# Onsager's bound, improved by the squares of the random-phase approximation: two Zn–C σ bonds and two empty orbitals of dimethylzinc

Dimethylzinc (C₂H₆Zn, SMILES C[Zn]C, with its heavy atoms numbered from the left). Its heavy atoms lie along y. Bond lengths in Å: C1–Zn, Zn–C3 2.04. We keep 4 electrons in 6 localized RHF/def2-SVP orbitals, and freeze the other 44. Filled in the mean field: 1 = σ(Zn–C3), 2 = σ(C1–Zn). Empty: 3 = σ*(Zn–C3), 4 = px(Zn), 5 = pz(Zn), 6 = σ*(C1–Zn).

H = Σ h_pq E_pq + ½ Σ (pq|rs) (E_pq E_rs − δ_qr E_ps), where E_pq = a†_p↑ a_q↑ + a†_p↓ a_q↓. It is defined by these rounded integrals, in millihartree, with h_pq = h_qp and (pq|rs) = (qp|rs) = (rs|pq). Any others are zero.
h11 = −1378, h22 = −1378, h33 = −771, h44 = −887, h55 = −887, h66 = −771, h12 = −31, h13 = 29, h16 = 5, h23 = −5, h26 = −29, h36 = 180
(11|11) = 527, (11|22) = 199, (11|33) = 442, (11|44) = 287, (11|55) = 287, (11|66) = 215, (22|22) = 527, (22|33) = 215, (22|44) = 287, (22|55) = 287, (22|66) = 442, (33|33) = 402, (33|44) = 283, (33|55) = 283, (33|66) = 223, (44|44) = 340, (44|55) = 299, (44|66) = 283, (55|55) = 340, (55|66) = 283, (66|66) = 402
(12|12) = 3, (13|13) = 101, (14|14) = 20, (15|15) = 20, (16|16) = 10, (23|23) = 10, (24|24) = 20, (25|25) = 20, (26|26) = 101, (34|34) = 29, (35|35) = 29, (36|36) = 3, (45|45) = 20, (46|46) = 29, (56|56) = 29
(11|12) = −7, (11|13) = −85, (11|16) = 40, (11|23) = 29, (11|26) = −29, (11|36) = −6, (22|12) = −7, (22|13) = 29, (22|16) = −29, (22|23) = −40, (22|26) = 85, (22|36) = −6, (33|12) = −4, (33|13) = −68, (33|16) = 24, (33|23) = 22, (33|26) = −26, (33|36) = −7, (44|12) = 9, (44|13) = 33, (44|16) = −4, (44|23) = 4, (44|26) = −33, (44|34) = 1, (44|36) = −10, (44|46) = 1, (55|12) = 9, (55|13) = 33, (55|16) = −4, (55|23) = 4, (55|26) = −33, (55|34) = −1, (55|36) = −10, (55|46) = −1, (66|12) = −4, (66|13) = 26, (66|16) = −22, (66|23) = −24, (66|26) = 68, (66|36) = −7
(12|13) = 12, (12|16) = −1, (12|23) = 1, (12|26) = −12, (12|36) = −1, (13|16) = −13, (13|23) = −7, (13|26) = −5, (13|36) = −1, (14|24) = 12, (14|34) = 23, (14|46) = −13, (15|25) = 12, (15|35) = 23, (15|56) = −13, (16|23) = 6, (16|26) = −7, (16|36) = 1, (23|26) = −13, (23|36) = −1, (24|34) = 13, (24|46) = −23, (25|35) = 13, (25|56) = −23, (26|36) = 1, (34|46) = −13, (35|45) = −1, (35|56) = −13, (45|56) = −1

Proved bounds are rounded outwards, the gaps between them come from the printed numbers, and a number after “at most” is rounded up. Means, estimates and other approximate numbers below are rounded one at a time, so a list of them can miss its exact total in the last digit, and one that shows as zero may just be small. The bounds and gains that are used to compare choices come from unrounded coefficients, so a proof with rounded ones can differ from them. Choices that are combined are tuned again together, so their gains do not simply add.

The aim is to bound the lowest energy E of 4 electrons from below, by writing H as nonnegative operators plus a one-electron operator. Write E12 for E_pq with p = 1 and q = 2, n1 = E11, T12 = E12 + E21 and |A|² = A†A.

## The repulsion as a sum of squares

Measure the densities from their mean-field values: δn1 = n1 − 2, δn2 = n2 − 2, δn3 = n3, δn4 = n4, δn5 = n5 and δn6 = n6. Let X_pq be δn_p for p = q and T_pq for p < q, and W = ½ Σ (pq|rs) X_pq X_rs, summed over p ≤ q and r ≤ s. Then H − W = Σ h_pq E_pq + J − S. Here J is the mean field's Hartree potential less its Hartree energy, and S = ½ Σ (pr|rq) E_pq is the self-interaction:
J = −2904 + 1452 n1 + 1452 n2 + 1314 n3 + 1148 n4 + 1148 n5 + 1314 n6 − 28 T12 − 112 T13 + 22 T16 − 22 T23 + 112 T26 − 24 T36
S = 340.5 n1 + 340.5 n2 + 287 n3 + 229 n4 + 229 n5 + 287 n6 − 2 T12 − 52.5 T13 − 10.5 T16 + 10.5 T23 + 52.5 T26 − 33 T36

With exact Coulomb integrals W would be a sum of squares, but with these rounded ones, completing squares in the order δn1, δn2, δn3, δn4, δn5, δn6, T12, T13, T14, T15, T16, T23, T24, T25, T26, T34, T35, T36 gives the last of them the weight −0.39. A numerical search for a cheap repair leads us to add 0.5 T12² to W, and take it off again with T12² ≤ 8 − 2 n1 − 2 n2. This holds because T_pq² is at most 0, 1, 4, 1 and 0 when orbitals p and q hold 0, 1, 2, 3 and 4 electrons.

Completing the square in each X in turn (a Cholesky factorization) writes W as a sum of squares of Hermitian operators, whose weights are all positive: δn1 264, δn2 226, δn3 13, δn4 46, δn5 32, δn6 10, T12 0.70, T13 15, T14 10, T15 10, T16 0.67, T23 0.69, T24 6.4, T25 6.4, T26 10, T34 1.2, T35 1.3, T36 0.86, T45 9.8, T46 1.0, T56 1.0. Dropping W, as Onsager did, leaves
H ≥ −2908 − 265.5 n1 − 265.5 n2 + 256 n3 + 32 n4 + 32 n5 + 256 n6 − 57 T12 − 30.5 T13 + 37.5 T16 − 37.5 T23 + 30.5 T26 + 189 T36
A one-electron operator is least when the lowest eigenvectors of its matrix are filled with two electrons each. Its eigenvalues, rounded down, are −334.1, −208.6, 32, 32, 78.5 and 445, so E ≥ −2908 − 2·334.1 − 2·208.6 = −3993.4. Here and below, weights and slacks are shown rounded, but the weights' signs and the bounds on the eigenvalues were checked in exact arithmetic.

## A trial state

H is small enough to diagonalize numerically, so we use the ground state and its energy to choose a short trial state, allowing up to seven configurations and 26 determinants in all. For an upper bound, mix these configurations, where |02↑00↓⟩ means a†_2↑ a†_2↓ a†_3↑ a†_6↓ acting on the vacuum, and so on:
φ1 = |220000⟩
φ2 = |200002⟩ + |022000⟩
φ3 = |20↑00↓⟩ − |20↓00↑⟩ + |02↑00↓⟩ − |02↓00↑⟩
φ4 = |200200⟩ + |200020⟩ + |020200⟩ + |020020⟩
φ5 = |↑↓0200⟩ − |↓↑0200⟩ + |↑↓0020⟩ − |↓↑0020⟩
φ6 = |↑↓2000⟩ − |↓↑2000⟩ + |↑↓0002⟩ − |↓↑0002⟩
φ7 = |↑↑↓00↓⟩ − 2|↑↓↑00↓⟩ + |↑↓↓00↑⟩ + |↓↑↑00↓⟩ − 2|↓↑↓00↑⟩ + |↓↓↑00↑⟩
The determinant |220000⟩ has the energy −2·1378 − 2·1378 + 527 + 527 + 4·199 − 2·3 = −3668. By the Slater–Condon rules, the lower triangle of ⟨φi|H + 3668|φj⟩ is
φ1: 0
φ2: 202, 2278
φ3: −52, 696, 5316
φ4: 80, 116, −104, 4544
φ5: −48, 0, 0, −256, 3232
φ6: 28, −156, −20, 0, 232, 4720
φ7: 36, 12, 468, 0, 156, −2088, 11004
Take ψ = 200 φ1 − 19 φ2 + 4 φ3 − 3 φ4 + 3 φ5 − 2 φ6 − φ7. Then ⟨ψ|H + 3668|ψ⟩ = −913878 and ⟨ψ|ψ⟩ = 40886, so E ≤ −3668 − 913878/40886 ≤ −3690.3.

## Where the slack is

Dropping W treats every X as if it could stay at zero. But in |220000⟩ a transition density T_ia, from an orbital i to an emptier orbital a, has ⟨T_ia²⟩ = n_i − n_a, so the loss should be near ½ Σ (n_i − n_a)(ia|ia) = 101 + 20 + 20 + 10 + 10 + 20 + 20 + 101 = 302. The bounds are in fact about 303.1 apart, of which ⟨W⟩ in ψ is 261.2, and 41.8 is the one-electron operator's mean in ψ above its minimum. Making W positive costs 0.0. Rounding accounts for the remaining 0.1.

## Squares that nearly vanish on the ground state

The de-excitation E_ia gives zero on the mean-field state, so a square built around it wastes little. With a little T_ia added, w E_ia + c T_ia = (w + c) E_ia + c E_ai has the form of an annihilation operator of the random-phase approximation. For any C = Σ c_pq X_pq and w > 0,
|w E_ia + C|²/w = w E_ai E_ia + ½ (T_ia C + C T_ia) + C²/w + ½ [E_ai − E_ia, C].
The two middle terms come out of W. The commutator is a one-electron operator, by [E_pq, E_rs] = δ_qr E_ps − δ_ps E_rq. The first term has to be paid for by the gap between the two orbitals' levels, which are the coefficients of n_i and n_a in the bound on H above. The operator E_ai E_ia is at most 2, and vanishes if a is empty or i is full, so for any split w = u + v with u, v ≥ 0,
2u (2 − n_i) + 2v n_a − w E_ai E_ia ≥ 0.
Subtracting this from H raises level i by 2u and lowers level a by 2v. For an estimate take C = c T_ia alone. It uses up the term ½ K T_ia² of W, where K = (ia|ia), when c + c²/w = K/2, and its commutator c (n_a − n_i) then gains c for each electron that i has more than a. The levels meet when 2w + 2c reaches their gap Δ, which gives c = KΔ/(2K + 2Δ).

| excitation i → a | K | Δ | c | w | estimated gain |
| --- | --- | --- | --- | --- | --- |
| 1 → 3 | 101 | 521.5 | 42.3 | 218 | 85 |
| 1 → 4 | 20 | 297.5 | 9.4 | 139 | 19 |
| 1 → 5 | 20 | 297.5 | 9.4 | 139 | 19 |
| 1 → 6 | 10 | 521.5 | 5 | 256 | 10 |
| 2 → 3 | 10 | 521.5 | 5 | 256 | 10 |
| 2 → 4 | 20 | 297.5 | 9.4 | 139 | 19 |
| 2 → 5 | 20 | 297.5 | 9.4 | 139 | 19 |
| 2 → 6 | 101 | 521.5 | 42.3 | 218 | 85 |

Excitations that share an orbital have to share its distance from the Fermi level, so begin with the best set that share none, leaving out any that gains under a tenth as much as the largest. That is 1 → 3 and 2 → 6, for an estimated gain of 170. Once T_ia² is used up, W can stay positive only if its other terms with T_ia go too. So each further X_pq enters C with about (ia|pq)/(1 + 2c/w), less whatever any other squares already take of that coupling. Since all the levels have to fit around one Fermi level, we take w and its split into u and v from a numerical optimization of every coefficient, and then tune them to suit this rule for C.

For 1 → 3 take u = 39 and v = 34:
156 − 78 n1 + 68 n3 − 73 E31E13 ≥ 0
|73 E13 + C13|²/73 ≥ 0, with C13 = 34 T13 − 44 δn1 + 16 δn2 − 35 δn3 + 17 δn4 + 17 δn5 + 14 δn6 + 6 T12 − 7 T16 − 4 T23 − 1.3 T26 − T36
½ [E31 − E13, C13] = −34 n1 + 34 n3 + 2 T12 − 4.5 T13 + 0.5 T16 + 3 T23 − 3.5 T36

For 2 → 6 take u = 39 and v = 34:
156 − 78 n2 + 68 n6 − 73 E62E26 ≥ 0
|73 E26 + C26|²/73 ≥ 0, with C26 = 34 T26 − 16 δn1 + 44 δn2 − 14 δn3 − 17 δn4 − 17 δn5 + 35 δn6 − 6 T12 − 1.3 T13 − 4 T16 − 7 T23 + T36
½ [E62 − E26, C26] = −34 n2 + 34 n6 + 2 T12 − 3 T16 − 0.5 T23 + 4.5 T26 − 3.5 T36

Subtract all these nonnegative operators from H. An exact Cholesky factorization confirms that what remains of W is still a sum of squares. Its terms in the T_ia² are roughly
0.64 T13² + 10 T14² + 10 T15² + 4.1 T16² + 4.1 T23² + 10 T24² + 10 T25² + 0.64 T26²
Dropping it leaves
H ≥ −3220 − 153.5 n1 − 153.5 n2 + 154 n3 + 32 n4 + 32 n5 + 154 n6 − 61 T12 − 26 T13 + 40 T16 − 40 T23 + 26 T26 + 196 T36
Its eigenvalues, rounded down, are −236.9, −93, −19.7, 32, 32 and 350.4, so E ≥ −3220 − 2·236.9 − 2·93 = −3879.8.

The lower bound is at most 189.5 below the upper bound. Evaluating each nonnegative part in ψ shows where that slack lies.

| part | slack |
| --- | --- |
| the bound on E31E13 | 1.7 |
| the square for 1 → 3 | 16.5 |
| the bound on E62E26 | 1.7 |
| the square for 2 → 6 | 16.5 |
| making W positive | 0.0 |
| what remains of W | 98.0 |
| the one-electron part | 55.2 |
| rounding of the total and of the rows above | −0.1 |

## What to add next

- A square for another excitation takes its exchange integral out of W, but competes for the same gaps.
- The bound on E_ai E_ia is loose when both electrons have moved from i to a. Squares of pair operators can put that slack to use. A plain square leaves a loss of K − 2c = K²/(K + Δ), which is roughly twice the pair's true correlation energy, so they should win back about half of that.
- Any sum q of the δn is an integer, so q(q + 1) ≥ 0 and q(q − 1) ≥ 0. Subtracting a multiple of the first spends some of W to lower those orbitals' levels, and of the second to raise them, which can leave more room for u and v.
- A leftover term in T_ia lets the one-electron part mix i and a without paying any repulsion. Centring the squares on another density adds that density's potential, which can cancel the term.

With every coefficient optimized numerically, the inequalities used so far would give about −3878.1. The table has a selection of candidates. Of the other excitations, we try only the five with the largest estimated gains. The last column is how much each candidate would add to that, optimized in the same way (computed, not proved).

| candidate | evidence | gain |
| --- | --- | --- |
| a square for 1 → 4 | what remains of W's T14² term is 19 in ψ, and level 4 is now 186 above level 1 | 25.5 |
| a square for 1 → 5 | what remains of W's T15² term is 19 in ψ, and level 5 is now 186 above level 1 | 25.5 |
| a square for 1 → 6 | what remains of W's T16² term is 8 in ψ, and level 6 is now 308 above level 1 | 17.3 |
| a square for 2 → 4 | what remains of W's T24² term is 19 in ψ, and level 4 is now 186 above level 2 | 25.5 |
| a square for 2 → 5 | what remains of W's T25² term is 19 in ψ, and level 5 is now 186 above level 2 | 25.5 |
| pair squares for 1 → 3 | ½ K²/(K + Δ) ≈ 8.2 | 9.9 |
| pair squares for 2 → 6 | ½ K²/(K + Δ) ≈ 8.2 | 9.9 |
| a downward shift of levels 1 and 3 | now at −154 and 154 | 0.0 |
| an upward shift of level 4 | now at 32 | 0.0 |
| new centres | T16 has the coefficient 40, and level 6 is now 308 above level 1 | 24.0 |

Go through the best candidates in order of gain, keeping each that still adds enough to those already kept, up to three now and two more in a second and last round. What counts as enough is set afresh in each round, from its best gain and the distance to the upper bound. Take a square for 1 → 4, a square for 1 → 5 and a square for 2 → 4, for a bound of about −3809.6.

After that the others would add: a square for 1 → 6, 11.5; a square for 2 → 5, 18.6; pair squares for 1 → 3, 9.4; pair squares for 2 → 6, 9.5; a downward shift of levels 1 and 3, 0.0; an upward shift of level 4, 0.8; new centres, 19.0.

Take new centres and a square for 2 → 5 as well, for a bound of about −3774.4.

## The improved proof

Start again from Onsager's form of H, with new weights and with operators D in place of the C. The weights are found as before, and the D follow the same rule as the C. With that rule and the rounding, the proof can fall short of the optimized bound.

For 1 → 3 take u = 0 and v = 103:
206 n3 − 103 E31E13 ≥ 0
|103 E13 + D13|²/103 ≥ 0, with D13 = 36.8 T13 − 50 δn1 + 18 δn2 − 40 δn3 + 19 δn4 + 19 δn5 + 16 δn6 + 7 T12 − 8 T16 − 4 T23 − 1.5 T26 − T36
½ [E31 − E13, D13] = −36.8 n1 + 36.8 n3 + 2 T12 − 5 T13 + 0.5 T16 + 3.5 T23 − 4 T36

For 2 → 6 take u = 0 and v = 103:
206 n6 − 103 E62E26 ≥ 0
|103 E26 + D26|²/103 ≥ 0, with D26 = 36.8 T26 − 18 δn1 + 50 δn2 − 16 δn3 − 19 δn4 − 19 δn5 + 40 δn6 − 7 T12 − 1.5 T13 − 4 T16 − 8 T23 + T36
½ [E62 − E26, D26] = −36.8 n2 + 36.8 n6 + 2 T12 − 3.5 T16 − 0.5 T23 + 5 T26 − 4 T36

For 1 → 4 take u = 0 and v = 54:
108 n4 − 54 E41E14 ≥ 0
|54 E14 + D14|²/54 ≥ 0, with D14 = 8.2 T14 + 4.6 T24 + 17 T34 − 8 T46
½ [E41 − E14, D14] = −8.2 n1 + 8.2 n4 − 2.3 T12 − 8.5 T13 + 4 T16

For 1 → 5 take u = 0 and v = 54:
108 n5 − 54 E51E15 ≥ 0
|54 E15 + D15|²/54 ≥ 0, with D15 = 8.3 T15 + 4.6 T25 + 17 T35 − 8 T56
½ [E51 − E15, D15] = −8.3 n1 + 8.3 n5 − 2.3 T12 − 8.5 T13 + 4 T16

For 2 → 4 take u = 0 and v = 54:
108 n4 − 54 E42E24 ≥ 0
|54 E24 + D24|²/54 ≥ 0, with D24 = 8.3 T24 + 4.6 T14 + 8 T34 − 17 T46
½ [E42 − E24, D24] = −8.3 n2 + 8.3 n4 − 2.3 T12 − 4 T23 + 8.5 T26

For 2 → 5 take u = 0 and v = 54:
108 n5 − 54 E52E25 ≥ 0
|54 E25 + D25|²/54 ≥ 0, with D25 = 8.2 T25 + 4.6 T15 + 8 T35 − 17 T56
½ [E52 − E25, D25] = −8.2 n2 + 8.2 n5 − 2.3 T12 − 4 T23 + 8.5 T26

To recentre, replace each X by X − x in the D and in what remains of W, and each E_ia in its square by E_ia − x_ia/2. These squares stay nonnegative, and the commutators don't change. The x are tuned numerically along with the weights, and x_ia tends to have the opposite sign to the leftover coefficient of T_ia:
−0.1 for δn1, −0.1 for δn2, 0.06 for δn3, 0.04 for δn4, 0.04 for δn5, 0.06 for δn6, 0.04 for T12, 0.08 for T13, −0.48 for T16, 0.48 for T23, −0.08 for T26, −0.1 for T36
The old squares minus the new ones is linear in the X, and joins the one-electron part. It is Σ (pq|rs) x_pq (X_rs − ½ x_rs) + ½ Σ w x_ia (T_ia − ½ x_ia), plus 2ε x_pq (T_pq − ½ x_pq) for each term ε T_pq² that was added to W. That comes to
72.9542 − 19.66 n1 − 19.66 n2 − 9.34 n3 + 12.6 n4 + 12.6 n5 − 9.34 n6 + 4.78 T12 + 21.78 T13 − 3.84 T16 + 3.84 T23 − 21.78 T26 − 1.9 T36

Subtract all these nonnegative operators from H. An exact Cholesky factorization confirms that what remains of W is still a sum of squares. Its terms in the T_ia² are roughly
0.53 T13² + 0.16 T14² + 0.032 T15² + 4.2 T16² + 4.2 T23² + 0.032 T24² + 0.16 T25² + 0.53 T26²
Dropping it leaves
H ≥ −2835.0458 − 231.86 n1 − 231.86 n2 + 3.86 n3 − 187.9 n4 − 187.9 n5 + 3.86 n6 − 47.02 T12 + 13.28 T13 + 28.66 T16 − 28.66 T23 − 13.28 T26 + 195.1 T36
Its eigenvalues, rounded down, are −281.6, −189.4, −188.7, −187.9, −187.9 and 203.4, so E ≥ −2835.0458 − 2·281.6 − 2·189.4 = −3777.0458.

The lower bound is at most 86.8 below the upper bound. Evaluating each nonnegative part in ψ shows where that slack lies.

| part | slack |
| --- | --- |
| the bound on E31E13 | 2.2 |
| the square for 1 → 3 | 13.0 |
| the bound on E62E26 | 2.2 |
| the square for 2 → 6 | 13.0 |
| the bound on E41E14 | 0.1 |
| the square for 1 → 4 | 2.6 |
| the bound on E51E15 | 0.1 |
| the square for 1 → 5 | 2.7 |
| the bound on E42E24 | 0.1 |
| the square for 2 → 4 | 2.7 |
| the bound on E52E25 | 0.1 |
| the square for 2 → 5 | 2.6 |
| making W positive | 0.0 |
| what remains of W | 24.6 |
| the one-electron part | 20.7 |
| rounding of the total and of the rows above | 0.1 |

## Result

So, rounding outwards, −3777.1 ≤ E ≤ −3690.3 is proved for this Hamiltonian. The window is 86.8 millihartree wide, against the 22.3 by which the upper bound lies below the mean-field determinant. Diagonalizing in floating point gives E ≈ −3691.3, which isn't part of the proof.

# The same method for 4 electrons in 6 orbitals of dimethylzinc with its C1–Zn and Zn–C3 bonds stretched to 3.25 Å

Dimethylzinc (C₂H₆Zn, SMILES C[Zn]C, with its heavy atoms numbered from the left), with its C1–Zn and Zn–C3 bonds stretched from 2.04 to 3.25 Å. Its heavy atoms lie along y. We keep 4 electrons in 6 localized RHF/def2-SVP orbitals, and freeze the other 44. Filled in the mean field: 1 = σ(Zn–C3), 2 = σ(C1–Zn). Empty: 3 = σ*(C1–Zn–C3), 4 = px(Zn), 5 = pz(Zn), 6 = py(Zn).

H = Σ h_pq E_pq + ½ Σ (pq|rs) (E_pq E_rs − δ_qr E_ps), where E_pq = a†_p↑ a_q↑ + a†_p↓ a_q↓. It is defined by these rounded integrals, in millihartree, with h_pq = h_qp and (pq|rs) = (qp|rs) = (rs|pq). Any others are zero.
h11 = −966, h22 = −966, h33 = −862, h44 = −716, h55 = −716, h66 = −704, h12 = −20, h13 = 6, h16 = −5, h23 = 6, h26 = 5
(11|11) = 364, (11|22) = 156, (11|33) = 264, (11|44) = 232, (11|55) = 232, (11|66) = 264, (22|22) = 364, (22|33) = 264, (22|44) = 232, (22|55) = 232, (22|66) = 264, (33|33) = 282, (33|44) = 230, (33|55) = 230, (33|66) = 265, (44|44) = 354, (44|55) = 311, (44|66) = 270, (55|55) = 354, (55|66) = 270, (66|66) = 293
(12|12) = 14, (13|13) = 92, (14|14) = 23, (15|15) = 23, (16|16) = 49, (23|23) = 92, (24|24) = 23, (25|25) = 23, (26|26) = 49, (34|34) = 30, (35|35) = 30, (36|36) = 83, (45|45) = 22, (46|46) = 16, (56|56) = 16
(11|12) = −9, (11|13) = 79, (11|16) = 7, (11|23) = −54, (11|26) = −8, (11|36) = 87, (22|12) = −9, (22|13) = −54, (22|16) = 8, (22|23) = 79, (22|26) = −7, (22|36) = −87, (33|12) = −13, (33|13) = 21, (33|16) = 21, (33|23) = 21, (33|26) = −21, (44|12) = 33, (44|13) = −50, (44|16) = −35, (44|23) = −50, (44|26) = 35, (55|12) = 33, (55|13) = −50, (55|16) = −35, (55|23) = −50, (55|26) = 35, (66|12) = 5, (66|13) = −9, (66|16) = −11, (66|23) = −9, (66|26) = 11
(12|13) = −22, (12|16) = −17, (12|23) = −22, (12|26) = 17, (13|16) = 45, (13|23) = −22, (13|26) = −11, (13|36) = 58, (14|24) = 19, (14|34) = −25, (14|46) = −5, (15|25) = 19, (15|35) = −25, (15|56) = −5, (16|23) = 11, (16|26) = −6, (16|36) = 1, (23|26) = −45, (23|36) = −58, (24|34) = −25, (24|46) = 5, (25|35) = −25, (25|56) = 5, (26|36) = 1

The aim is to bound the lowest energy E of 4 electrons from below, by writing H as nonnegative operators plus a one-electron operator.

## The repulsion as a sum of squares

Measure the densities from their mean-field values: δn1 = n1 − 2, δn2 = n2 − 2, δn3 = n3, δn4 = n4, δn5 = n5 and δn6 = n6. Then H − W = Σ h_pq E_pq + J − S.
J = −2080 + 1040 n1 + 1040 n2 + 1056 n3 + 928 n4 + 928 n5 + 1056 n6 − 36 T12 + 50 T13 + 30 T16 + 50 T23 − 30 T26
S = 282.5 n1 + 282.5 n2 + 304.5 n3 + 234 n4 + 234 n5 + 253 n6 − 4 T12 + 14.5 T13 + 30.5 T16 + 14.5 T23 − 30.5 T26

With exact Coulomb integrals W would be a sum of squares, but with these rounded ones, completing squares in the order δn1, δn2, δn3, δn4, δn5, δn6, T12 gives the last of them the weight −0.25. A numerical search for a cheap repair leads us to add 0.5 T12² to W, and take it off again with T12² ≤ 8 − 2 n1 − 2 n2. This holds because T_pq² is at most 0, 1, 4, 1 and 0 when orbitals p and q hold 0, 1, 2, 3 and 4 electrons.

Completing the square in each X in turn (a Cholesky factorization) writes W as a sum of squares of Hermitian operators, whose weights are all positive: δn1 182, δn2 149, δn3 7.0, δn4 72, δn5 37, δn6 7.7, T12 0.25, T13 7.8, T14 12, T15 12, T16 0.62, T23 1.9, T24 3.7, T25 3.7, T26 0.48, T34 0.12, T35 0.12, T36 3.6, T45 11, T46 1.8, T56 1.8. Dropping W, as Onsager did, leaves
H ≥ −2084 − 207.5 n1 − 207.5 n2 − 110.5 n3 − 22 n4 − 22 n5 + 99 n6 − 52 T12 + 41.5 T13 − 5.5 T16 + 41.5 T23 + 5.5 T26
Its eigenvalues, rounded down, are −279.9, −155.8, −90.2, −22, −22 and 99.2, so E ≥ −2084 − 2·279.9 − 2·155.8 = −2955.4.

## A trial state

H is small enough to diagonalize numerically, so we use the ground state and its energy to choose a short trial state, allowing up to seven configurations and 26 determinants in all. For an upper bound, mix these configurations, where |02↑00↓⟩ means a†_2↑ a†_2↓ a†_3↑ a†_6↓ acting on the vacuum, and so on:
φ1 = |220000⟩
φ2 = |202000⟩ + |022000⟩
φ3 = |20↑00↓⟩ − |20↓00↑⟩ − |02↑00↓⟩ + |02↓00↑⟩
φ4 = |↑↓2000⟩ − |↓↑2000⟩
φ5 = |200002⟩ + |020002⟩
φ6 = 2|↑↑↓00↓⟩ − |↑↓↑00↓⟩ − |↑↓↓00↑⟩ − |↓↑↑00↓⟩ − |↓↑↓00↑⟩ + 2|↓↓↑00↑⟩
φ7 = |2↑↓000⟩ − |2↓↑000⟩ + |↑2↓000⟩ − |↓2↑000⟩
The determinant |220000⟩ has the energy −2·966 − 2·966 + 364 + 364 + 4·156 − 2·14 = −2540. By the Slater–Condon rules, the lower triangle of ⟨φi|H + 2540|φj⟩ is
φ1: 0
φ2: 184, 832
φ3: −180, 516, 2620
φ4: 44, −132, 44, 416
φ5: 98, 166, 516, 0, 1658
φ6: 132, 132, 192, −540, 132, 6756
φ7: −4, −148, −360, −384, 4, −324, 964
Take ψ = 100 φ1 − 26 φ2 + 11 φ3 − 21 φ4 − 6 φ5 − 3 φ6 − 7 φ7. Then ⟨ψ|H + 2540|ψ⟩ = −1154076 and ⟨ψ|ψ⟩ = 13094, so E ≤ −2540 − 1154076/13094 ≤ −2628.1.

## Where the slack is

Dropping W treats every X as if it could stay at zero. But in |220000⟩ a transition density T_ia, from an orbital i to an emptier orbital a, has ⟨T_ia²⟩ = n_i − n_a, so the loss should be near ½ Σ (n_i − n_a)(ia|ia) = 92 + 23 + 23 + 49 + 92 + 23 + 23 + 49 = 374. The bounds are in fact about 327.3 apart, of which ⟨W⟩ in ψ is 263.5, and 63.7 is the one-electron operator's mean in ψ above its minimum. Making W positive costs 0.1.

## Squares that nearly vanish on the ground state

| excitation i → a | K | Δ | c | w | estimated gain |
| --- | --- | --- | --- | --- | --- |
| 1 → 3 | 92 | 97 | 23.6 | 25 | 47 |
| 1 → 4 | 23 | 185.5 | 10 | 83 | 20 |
| 1 → 5 | 23 | 185.5 | 10 | 83 | 20 |
| 1 → 6 | 49 | 306.5 | 21 | 132 | 42 |
| 2 → 3 | 92 | 97 | 23.6 | 25 | 47 |
| 2 → 4 | 23 | 185.5 | 10 | 83 | 20 |
| 2 → 5 | 23 | 185.5 | 10 | 83 | 20 |
| 2 → 6 | 49 | 306.5 | 21 | 132 | 42 |

Excitations that share an orbital have to share its distance from the Fermi level, so begin with the best set that share none, leaving out any that gains under a tenth as much as the largest. That is 1 → 3 and 2 → 6, for an estimated gain of 89. Once T_ia² is used up, W can stay positive only if its other terms with T_ia go too. So each further X_pq enters C with about (ia|pq)/(1 + 2c/w), less whatever any other squares already take of that coupling.

For 1 → 3 take u = 18 and v = 0:
72 − 36 n1 − 18 E31E13 ≥ 0
|18 E13 + C13|²/18 ≥ 0, with C13 = 20.7 T13 + 24 δn1 − 16 δn2 + 6 δn3 − 14 δn4 − 14 δn5 − 2 δn6 − 6 T12 + 13 T16 − 8 T23 − 1.3 T26 + 17 T36
½ [E31 − E13, C13] = −20.7 n1 + 20.7 n3 + 4 T12 + 9 T13 − 8.5 T16 − 3 T23 + 6.5 T36

For 2 → 6 take u = 0 and v = 59:
118 n6 − 59 E62E26 ≥ 0
|59 E26 + C26|²/59 ≥ 0, with C26 = 18.4 T26 − 3 δn1 − 6 δn2 − 12 δn3 + 20 δn4 + 20 δn5 + 7 δn6 + 10 T12 − 4.2 T13 − 3 T16 − 28 T23 + 2 T36
½ [E62 − E26, C26] = −18.4 n2 + 18.4 n6 + 1.5 T12 + 5 T16 − T23 − 6.5 T26 − 14 T36

Subtract all these nonnegative operators from H. An exact Cholesky factorization confirms that what remains of W is still a sum of squares. Its terms in the T_ia² are roughly
1.2 T13² + 12 T14² + 12 T15² + 15 T16² + 29 T23² + 12 T24² + 12 T25² + 0.27 T26²
Dropping it leaves
H ≥ −2156 − 150.8 n1 − 189.1 n2 − 131.2 n3 − 22 n4 − 22 n5 − 37.4 n6 − 57.5 T12 + 32.5 T13 − 2 T16 + 45.5 T23 + 12 T26 + 7.5 T36
Its eigenvalues, rounded down, are −255.8, −110.7, −107.3, −34.8, −22 and −22, so E ≥ −2156 − 2·255.8 − 2·110.7 = −2889.

The lower bound is at most 260.9 below the upper bound.

| part | slack |
| --- | --- |
| the bound on E31E13 | 4.3 |
| the square for 1 → 3 | 19.2 |
| the bound on E62E26 | 4.5 |
| the square for 2 → 6 | 9.3 |
| making W positive | 0.1 |
| what remains of W | 181.9 |
| the one-electron part | 41.4 |
| rounding of the total and of the rows above | 0.2 |

## What to add next

With every coefficient optimized numerically, the inequalities used so far would give about −2878.8. The table has a selection of candidates. Of the other excitations, we try only the five with the largest estimated gains. The last column is how much each candidate would add to that, optimized in the same way (computed, not proved).

| candidate | evidence | gain |
| --- | --- | --- |
| a square for 1 → 4 | what remains of W's T14² term is 20 in ψ, and level 4 is now 129 above level 1 | 23.4 |
| a square for 1 → 5 | what remains of W's T15² term is 20 in ψ, and level 5 is now 129 above level 1 | 23.4 |
| a square for 1 → 6 | what remains of W's T16² term is 24 in ψ, and level 6 is now 113 above level 1 | 23.8 |
| a square for 2 → 3 | what remains of W's T23² term is 29 in ψ, and level 3 is now 58 above level 2 | 10.4 |
| a square for 2 → 4 | what remains of W's T24² term is 20 in ψ, and level 4 is now 167 above level 2 | 19.4 |
| pair squares for 1 → 3 | ½ K²/(K + Δ) ≈ 22.4 | 8.0 |
| pair squares for 2 → 6 | ½ K²/(K + Δ) ≈ 3.4 | 3.1 |
| a downward shift of levels 1 and 3 | now at −151 and −131 | 0.0 |
| an upward shift of levels 1 and 3 | now at −151 and −131 | 0.2 |
| new centres | T23 has the coefficient 46, and level 3 is now 58 above level 2 | 20.4 |

Take a square for 1 → 6, a square for 1 → 4 and a square for 1 → 5, for a bound of about −2822.7.

After that the others would add: a square for 2 → 3, 16.3; a square for 2 → 4, 19.2; pair squares for 1 → 3, 2.5; pair squares for 2 → 6, 5.2; a downward shift of levels 1 and 3, 0.0; an upward shift of levels 1 and 3, 0.4; new centres, 25.7.

Take new centres as well, for a bound of about −2797.0.

## The improved proof

Start again from Onsager's form of H, with new weights and with operators D in place of the C.

For 1 → 3 take u = 10 and v = 0:
40 − 20 n1 − 10 E31E13 ≥ 0
|10 E13 + D13|²/10 ≥ 0, with D13 = 15.4 T13 + 20.1 δn1 − 15.5 δn2 + 2.8 δn3 − 8.6 δn4 − 8.6 δn5 − 0.9 δn6 − 3.6 T12 + 3.9 T16 − 8 T23 − 0.8 T26 + 15.4 T36
½ [E31 − E13, D13] = −15.4 n1 + 15.4 n3 + 4 T12 + 8.65 T13 − 7.7 T16 − 1.8 T23 + 1.95 T36

For 2 → 6 take u = 0 and v = 54:
108 n6 − 54 E62E26 ≥ 0
|54 E26 + D26|²/54 ≥ 0, with D26 = 18.1 T26 − 3.2 δn1 − 5.1 δn2 − 11.9 δn3 + 19.5 δn4 + 19.5 δn5 + 6.3 δn6 + 9.5 T12 − 4.1 T13 − 1.8 T16 − 27.2 T23 + 1.7 T36
½ [E62 − E26, D26] = −18.1 n2 + 18.1 n6 + 0.9 T12 + 4.75 T16 − 0.85 T23 − 5.7 T26 − 13.6 T36

For 1 → 6 take u = 0 and v = 41:
82 n6 − 41 E61E16 ≥ 0
|41 E16 + D16|²/41 ≥ 0, with D16 = 16.3 T16 − 4.9 δn1 + 11 δn2 + 10 δn3 − 15 δn4 − 15 δn5 − 5.5 δn6 − 7.5 T12 + 16 T13 + 8.6 T23 − 1.4 T26 − 6 T36
½ [E61 − E16, D16] = −16.3 n1 + 16.3 n6 + 0.7 T12 + 3 T13 + 0.3 T16 − 3.75 T26 + 8 T36

For 1 → 4 take u = 0 and v = 59:
118 n4 − 59 E41E14 ≥ 0
|59 E14 + D14|²/59 ≥ 0, with D14 = 9.8 T14 + 14.2 T24 − 18.7 T34 − 3.7 T46
½ [E41 − E14, D14] = −9.8 n1 + 9.8 n4 − 7.1 T12 + 9.35 T13 + 1.85 T16

For 1 → 5 take u = 0 and v = 59:
118 n5 − 59 E51E15 ≥ 0
|59 E15 + D15|²/59 ≥ 0, with D15 = 9.8 T15 + 14.2 T25 − 18.7 T35 − 3.7 T56
½ [E51 − E15, D15] = −9.8 n1 + 9.8 n5 − 7.1 T12 + 9.35 T13 + 1.85 T16

To recentre, replace each X by X − x in the D and in what remains of W, and each E_ia in its square by E_ia − x_ia/2. The x are tuned numerically along with the weights, and x_ia tends to have the opposite sign to the leftover coefficient of T_ia:
−0.34 for δn1, −0.14 for δn2, 0.36 for δn3, 0.02 for δn4, 0.02 for δn5, 0.08 for δn6, 0.28 for T12, 0.24 for T16, −0.64 for T23, −0.4 for T26, −0.24 for T36
The old squares minus the new ones is linear in the X, and joins the one-electron part. It is Σ (pq|rs) x_pq (X_rs − ½ x_rs) + ½ Σ w x_ia (T_ia − ½ x_ia), plus 2ε x_pq (T_pq − ½ x_pq) for each term ε T_pq² that was added to W. That comes to
10.074 − 4.12 n1 − 6.04 n2 + 1.56 n3 + 25.18 n4 + 25.18 n5 + 3.04 n6 + 8.76 T12 − 5.26 T13 + 8.82 T16 − 18.34 T23 − 0.1 T26 − 0.36 T36

Subtract all these nonnegative operators from H. An exact Cholesky factorization confirms that what remains of W is still a sum of squares. Its terms in the T_ia² are roughly
0.33 T13² + 0.072 T14² + 0.072 T15² + 0.14 T16² + 24 T23² + 8.1 T24² + 8.1 T25² + 0.22 T26²
Dropping it leaves
H ≥ −2113.926 − 140.32 n1 − 195.44 n2 − 124.34 n3 − 124.62 n4 − 124.62 n5 − 122.36 n6 − 34.64 T12 + 5.89 T13 + 2.27 T16 + 25.81 T23 + 14.85 T26 + 3.29 T36
Its eigenvalues, rounded down, are −221, −127, −126.1, −124.7, −124.7 and −108.6, so E ≥ −2113.926 − 2·221 − 2·127 = −2809.926.

The lower bound is at most 181.9 below the upper bound.

| part | slack |
| --- | --- |
| the bound on E31E13 | 2.4 |
| the square for 1 → 3 | 17.2 |
| the bound on E62E26 | 4.1 |
| the square for 2 → 6 | 10.3 |
| the bound on E61E16 | 3.1 |
| the square for 1 → 6 | 11.6 |
| the bound on E41E14 | 0.0 |
| the square for 1 → 4 | 13.6 |
| the bound on E51E15 | 0.0 |
| the square for 1 → 5 | 13.6 |
| making W positive | 0.1 |
| what remains of W | 79.2 |
| the one-electron part | 26.5 |
| rounding of the total and of the rows above | 0.2 |

## Result

So, rounding outwards, −2810.0 ≤ E ≤ −2628.1 is proved for this Hamiltonian. The window is 181.9 millihartree wide, against the 88.1 by which the upper bound lies below the mean-field determinant. Diagonalizing in floating point gives E ≈ −2646.1, which isn't part of the proof.